Intermediate Hamiltonians for a charge with two screening lengths

In the continuum in three dimensions, H = −½∇² + V(r) in atomic units, with V(r) = −(30e^(−r) + 2e^(−4r))/r. Bound the lowest level E with ℓ = 0 and with ℓ = 1, by splitting off a solvable Coulomb Hamiltonian H₀ and projecting the rest on N functions. Errors, in brackets, are relative to the binding energy.

Bounds are rounded outwards (lower ones down, upper ones up), and the Sturmians' κ and Z in the safe direction. Errors come from the printed numbers.

Write H = H₀ + W with W > 0. By Cauchy–Schwarz, W ≥ Σ|i⟩(B⁻¹)ᵢⱼ⟨j| for any N functions, where Bᵢⱼ = ⟨i|1/W|j⟩. Bazley takes H₀'s lowest eigenstates, so the levels are bounded below by those of an N×N matrix, but capped at the first level of H₀ that is left out. Ritz's upper bound uses ⟨i|W|j⟩ in place of B⁻¹. Integrals and eigenvalues are enclosed in interval arithmetic, and errors are measured from the middle of a validated node count's interval. The tables give that matrix's lowest eigenvalue, the cap, and the resulting bounds.

For ℓ = 0, −475.381899 < E < −475.381898, and the next level is between −94.9517 and −94.9516. The base potential −32/r leaves W = 2(16 − 15e^(−r) − e^(−4r))/r. H₀'s levels begin −512, −128 and −512/9, and its first two reduced radial functions are r e^(−32r) and (1 − 16r)r e^(−16r). In the first, ⟨1/W⟩ ≈ 0.0273201, whose inverse 36.6031 replaces ⟨W⟩ = 8942592/244205 ≈ 36.6192. For N = 2, with normalized functions, B ≈ [[0.02732006, −0.0003728866], [−0.0003728866, 0.03031608]] and B⁻¹ ≈ [[36.60929, 0.4502928], [0.4502928, 32.99133]].
N | matrix's lowest | cap | lower | Ritz | lower, next level
1 | −475.3969 | −128 | −475.397 (0.0032%) | −475.3807 (0.00025%) | −128.0 (35%)
2 | −475.39124 | −512/9 | −475.3913 (0.0020%) | −475.38138 (0.00011%) | −95.009 (0.060%)
3 | −475.39013 | −32 | −475.3902 (0.0017%) | −475.38148 (0.000088%) | −94.982 (0.032%)
4 | −475.38973 | −20.48 | −475.3898 (0.0017%) | −475.38152 (0.000080%) | −94.976 (0.026%)
6 | −475.38942 | −512/49 | −475.3895 (0.0016%) | −475.38154 (0.000075%) | −94.972 (0.021%)

Bound Coulomb states are not complete, but the Sturmians Sₙ, which are r e^(−κr) times Laguerre polynomials orthonormal in the weight 1/r, are. With a base −Z/r, they make H₀ + ½κ² diagonal, with entries κ(n + 1) − Z for n = 0, 1, …. Projecting W on Sₙ/r then proves E ≥ −½κ² if that diagonal plus B⁻¹ is positive, and no omitted entry is negative. Any Z ≥ 32 keeps W positive, and Z is taken about as large as the omitted entries allow. The Ritz column uses its own κ, at which −½κ² is its result. For N = 1, κ = 30.83497 and Z = 61 give the entries −30.16503 and 0.66994, and B⁻¹ ≈ 30.1650328 lifts the first to 2.8×10⁻⁶. For N = 2, κ = 30.83445849 and Z = 92 give the entries −61.16554151, −30.33108302 and 0.50337547. Then B ≈ [[0.0163464121312, 0.000212149525310], [0.000212149525310, 0.0160649585111]], and the sum [[0.020449031, −0.80800575], [−0.80800575, 31.926869]] has determinant 2.4×10⁻⁷.
N | κ | Z | lower | Sturmian Ritz | time
1 | 30.83497 | 61 | −475.398 (0.0034%) | −474.72 (0.14%) | 60 ms
2 | 30.83445849 | 92 | −475.381916 (3.7×10⁻⁶%) | −475.3801 (0.00038%) | 0.2 s
From below, two Sturmians beat the best result with six bound states.

For ℓ = 1, −94.2244801 < E < −94.2244800, and the next level is between −27.9493 and −27.9492. With the base −32/r, H₀'s levels begin −128, −512/9 and −32, and its first two reduced radial functions are r²e^(−16r) and (1 − 16r/3)r²e^(−32r/3). In the first, ⟨1/W⟩ ≈ 0.0296519, whose inverse 33.7247 replaces ⟨W⟩ ≈ 33.8064. For N = 2, with normalized functions, B ≈ [[0.02965186, −0.001174534], [−0.001174534, 0.03462780]] and B⁻¹ ≈ [[33.7701, 1.14544], [1.14544, 28.9174]].
N | matrix's lowest | cap | lower | Ritz | lower, next level
1 | −94.2753 | −512/9 | −94.276 (0.055%) | −94.193 (0.033%) | −56.9 (104%)
2 | −94.2497 | −32 | −94.250 (0.027%) | −94.2162 (0.0088%) | −32.0 (14%)
3 | −94.2440 | −20.48 | −94.244 (0.021%) | −94.2193 (0.0055%) | −27.978 (0.10%)
4 | −94.2417 | −128/9 | −94.242 (0.019%) | −94.2203 (0.0044%) | −27.974 (0.089%)
6 | −94.2399 | −8 | −94.240 (0.016%) | −94.2210 (0.0037%) | −27.970 (0.074%)

With Sturmians, the entries are κ(n + 2) − Z. For N = 1, κ = 13.7336 and Z = 41.2 give the entries −13.7328 and 0.0008, and B⁻¹ ≈ 13.73293 lifts the first to 0.00013. For N = 2, κ = 13.72798 and Z = 54 give the entries −26.54404, −12.81606 and 0.91192. Then B ≈ [[0.037485645, 0.0028261045], [0.0028261045, 0.035447506]], and the sum [[0.2941552, −2.139715], [−2.139715, 15.56526]] has determinant 0.00022.
N | κ | Z | lower | Sturmian Ritz | time
1 | 13.7336 | 41.2 | −94.306 (0.087%) | −91.8 (2.6%) | 70 ms
2 | 13.72798 | 54 | −94.2288 (0.0046%) | −94.138 (0.092%) | 0.2 s
3 | 13.7276767 | 68 | −94.224554 (0.000078%) | −94.2215 (0.0032%) | 0.3 s
From below, two Sturmians beat the best result with six bound states.